A strict-correlation bound on the ground state of two electrons hopping on 10 sites of a square lattice

A finite lattice model has two spin-polarized electrons, at most one per site. The sites are A (0,0), B (1,0), C (2,0), D (3,0), E (1,1), F (2,1), G (3,1), H (4,1), J (2,2), K (2,3):

  A B C D
    E F G H
      J
      K

The Coulomb pair energy 36/r is rounded to w = 36, 25, 18, 16, 13, 12, 11, 10, 9 at squared distances r² = 1, 2, 4, 5, 8, 9, 10, 13, 17. A uniform field, adding 4 per unit of the first coordinate, gives the rounded site energies v = A 0, B 4, C 8, D 12, E 4, F 8, G 12, H 16, J 8, K 8. With n_i counting the particles on site i, the Hamiltonian is Ĥ = T + Σ v_i n_i + W, where W is the total repulsion and T hops with amplitude −t = −10 along the bonds AB, BC, BE, CD, CF, DG, EF, FG, FJ, GH, JK. E₀ is its lowest eigenvalue.

Bounds are rounded outwards (lower ones down, upper ones up). Gaps come from the printed numbers.

The pair energies are
   B  C  D  E  F  G  H  J  K
A 36 18 12 25 16 11  9 13 10
B    36 18 36 25 16 11 16 11
C       36 25 36 25 16 18 12
D          16 25 36 25 16 11
E             36 18 12 25 16
F                36 18 36 18
G                   36 25 16
H                      16 13
J                         36

Upper bounds. Without hopping, the best configuration (list of occupied sites) is AK, with repulsion 10 and site energy 8, so E₀ ≤ 18. A trial vector from diagonalizing 45 states gives E₀ ≤ −9.04, with ⟨n⟩ = A 0.49, B 0.36, C 0.13, D 0.09, E 0.09, F 0.25, G 0.20, H 0.04, J 0.20, K 0.13 (rounding makes them total 1.98). Gaps are relative to the 27.04 that hopping gains.

Lower bounds. For any potential u, Ĥ = (T + Σ (v_i + u_i) n_i) + (W − Σ u_i n_i). The first part describes free fermions, and is at least the sum of its lowest filled levels, which are rounded down here. The second is classical, and is at least its minimum over the 45 configurations.
1. Take u = 0. The filled levels sum to −19.09 − 8.69 = −27.78. The classical minimum is 9, at AH. So E₀ ≥ −18.78 (gap 36%).
2. Take u = −v, which leaves bare hopping. The filled levels sum to −26.35 − 14.59 = −40.94. The classical minimum is 10 + 8 = 18, at AK. So E₀ ≥ −22.94 (gap 51%).
3. Take the mean field of the trial occupations, Σ_{j≠i} w_ij ⟨n_j⟩, rounded and shifted: u = (1, 14, 19, 10, 22, 16, 9, 2, 9, 0). The filled levels sum to −6.41 − 1.89 = −8.30. The classical minimum is 25 − 41 = −16, at CE (tied with DE). So E₀ ≥ −24.30 (gap 56%).
4. Maximize over u, which is Kohn–Sham theory with the strictly correlated functional, and round: u = (7, 12, 13, 4, 14, 11, 6, 0, 6, 1). The filled levels sum to −8.79 − 1.04 = −9.83. The classical minimum is 18 − 20 = −2, at AC (tied with 10 others). So E₀ ≥ −11.83 (gap 10%).

Before u is rounded, mixtures of the free ground states and of the classical minima share one density, A 0.38, B 0.36, C 0.15, D 0.09, E 0.12, F 0.27, G 0.16, H 0.03, J 0.24, K 0.19 (uncertified; rounding makes them total 1.99). The determinant of the filled levels is itself a trial state, with energy at most −8.1. The gap of 2.79 has two sources: the trial vector lies 0.57 above step 4's sum of levels and 2.22 above its classical minimum. Eight of the vector's likeliest configurations are
configuration | repulsion W | Σu | W − Σu above its minimum | probability
AF | 16 | 18 | 0 | 0.141
AG | 11 | 13 | 0 | 0.096
BJ | 16 | 18 | 0 | 0.082
BF | 25 | 23 | 4 | 0.082
AJ | 13 | 13 | 2 | 0.080
BG | 16 | 18 | 0 | 0.075
BK | 11 | 13 | 0 | 0.052
AC | 18 | 20 | 0 | 0.051

Changing the hopping, with u optimized anew and each gap relative to that hopping's gain:
t | E₀ ≥, with u = 0 | E₀ ≥, best u | E₀ ≤ | gap
1 | 11.6 | 17.4820 | 17.4886 | 1.3%
2 | 9.6 | 16.012 | 16.116 | 5.5%
8 | −11.0 | −4.18 | −1.68 | 13%
10 | −18.8 | −11.83 | −9.04 | 10%
20 | −58.9 | −51.53 | −48.09 | 5.2%
80 | −303.7 | −295.78 | −291.93 | 1.2%